Electron capture from hydrogen (n = 2) into Si¹³⁺ (n = 16)

An electron in ℝ³ has H = −½Δ − 14/r_A − 1/r_B in atomic units, with A and B fixed R apart. In ξ = (r_A+r_B)/R and η = (r_B−r_A)/R, the level 16tσ of SiH¹⁴⁺ has axial angular momentum m = 0, one node in ξ and 14 nodes in η, and 17uσ has one more in η (the names are those of the united atom). How close do their energies E come for 40 ≤ R ≤ 50?

Bounds are rounded outwards (lower ones down, upper ones up). Percentages and the tables' bounds on the gap come from the printed numbers.

A's n = 16 parabolic state with n₁ = 1, n₂ = 14 has E ≈ −49/128 − 1/R − 156/(7R²) − 495.7/R³, and B's n = 2 state with n₂ = 0 has E ≈ −1/8 − 14/R + 42/R² − 84/R³. To order 1/R these uncertified curves meet at 13/(33/128) = 50.4, and with all their terms at 43.9. Their combinations have 14 + 0 = 14 or 15 nodes in η.

With E = −2p²/R², 2r_Ar_B(H−E) is the sum of X = −∂(ξ²−1)∂ + p²(ξ²−1) − 15Rξ on ξ > 1 and Y = −∂(1−η²)∂ + p²(1−η²) − 13Rη on |η| < 1. Both levels use X's second eigenvalue α, with Y's 15th or 16th β. Those never coincide, so 16tσ and 17uσ can't cross. As α + β grows with p and vanishes at a level, the level is above a trial energy exactly when α + β > 0 there. On Laguerre and Legendre series, X and Y are diagonal plus a sum of squares. Dropping the squares beyond a cut gives exact floors under α and β, and zeroing the coefficients beyond it gives ceilings.
At R = 43.4 and p = 20.13, 16tσ has α ≤ −583.6 and β ≤ 582.8, so α + β ≤ −0.8, and 17uσ has α ≥ −583.7 and β ≥ 584.5, so α + β ≥ 0.8. In Y, 405.2(1−η²) − 564.2η crests at η = −0.70 with the value 601.6, 18.9 above 16tσ's β ≈ 582.7, so the electron has to tunnel from B to A.

At 43.4, cuts at N Laguerre and L Legendre terms give:
N | L | 16tσ | 17uσ | apart by at least | time
3 | 27 | [−0.938, −0.415] | [−0.782, −0.381] | overlap | 20 ms
4 | 30 | [−0.605, −0.428] | [−0.563, −0.406] | overlap | 20 ms
5 | 33 | [−0.486, −0.430] | [−0.438, −0.422] | overlap | 30 ms
5 | 36 | [−0.4344, −0.4312] | [−0.4311, −0.4281] | 0.0001 | 30 ms
6 | 39 | [−0.43176, −0.43168] | [−0.42861, −0.42853] | 0.00307 | 40 ms
7 | 42 | [−0.43170, −0.43169] | [−0.42855, −0.42854] | 0.00314 | 40 ms

From 40 to 50 the two trade places. The last column has each one's probability (uncertified) of being on B's side of the crest in Y's potential.
R | 16tσ | 17uσ | gap ≤ | on B
40 | [−0.456, −0.455] | [−0.440, −0.439] | 0.017 | 0.91, 0.09
42 | [−0.4403, −0.4402] | [−0.4332, −0.4331] | 0.0072 | 0.85, 0.14
43 | [−0.4338, −0.4337] | [−0.4302, −0.4301] | 0.0037 | 0.62, 0.37
43.4 | [−0.431693, −0.431692] | [−0.428542, −0.428541] | 0.00316 | 0.37, 0.62
43.8 | [−0.4302, −0.4301] | [−0.4265, −0.4264] | 0.0038 | 0.16, 0.83
45 | [−0.4272, −0.4271] | [−0.4193, −0.4192] | 0.0080 | 0.02, 0.97
50 | [−0.419, −0.418] | [−0.391, −0.390] | 0.029 | <0.01, 0.99

A table says nothing between its rows, but the product RE falls as R grows, by the virial theorem. So on a stretch [x, y] the gap is at least (y × 17uσ's floor at y − x × 16tσ's ceiling at x)/y. For instance,
on [47.1, 50], (47.1×0.423 − 50×0.391)/50 ≥ 0.00746;
on [45.6, 47.1], (45.6×0.425 − 47.1×0.407)/47.1 ≥ 0.00446;
on [44.7, 45.6], (44.7×0.4277 − 45.6×0.4156)/45.6 ≥ 0.00365;
on [43.48, 43.65], (43.48×0.4313 − 43.65×0.4273)/43.65 ≥ 0.00232;
on [43.32, 43.48], (43.32×0.432 − 43.48×0.4282)/43.48 ≥ 0.00221;
on [43.15, 43.32], (43.15×0.4329 − 43.32×0.429)/43.32 ≥ 0.00220;
on [40.9, 42.02], (40.9×0.4482 − 42.02×0.4332)/42.02 ≥ 0.00305;
on [40, 40.9], (40×0.4551 − 40.9×0.4364)/40.9 ≥ 0.00868.
14 stretches prove a gap of at least 0.00200, 28 stretches (0.8 s) prove 0.00290, and 58 stretches (2.2 s) prove 0.00310. So the least gap is in [0.00310, 0.00316], which fixes it to 1.9%; its top end is 2.5% of hydrogen's n = 2 binding energy.

The slopes of the two series differ by 13/R² − 129/R³ − 1235/R⁴ = 0.00498 at R = 43.4. With that, Landau–Zener theory (no bound) gives even odds of capture in one passage at the radial speed π(0.00316)²/(2 ln 2 × 0.00498) = 0.0045.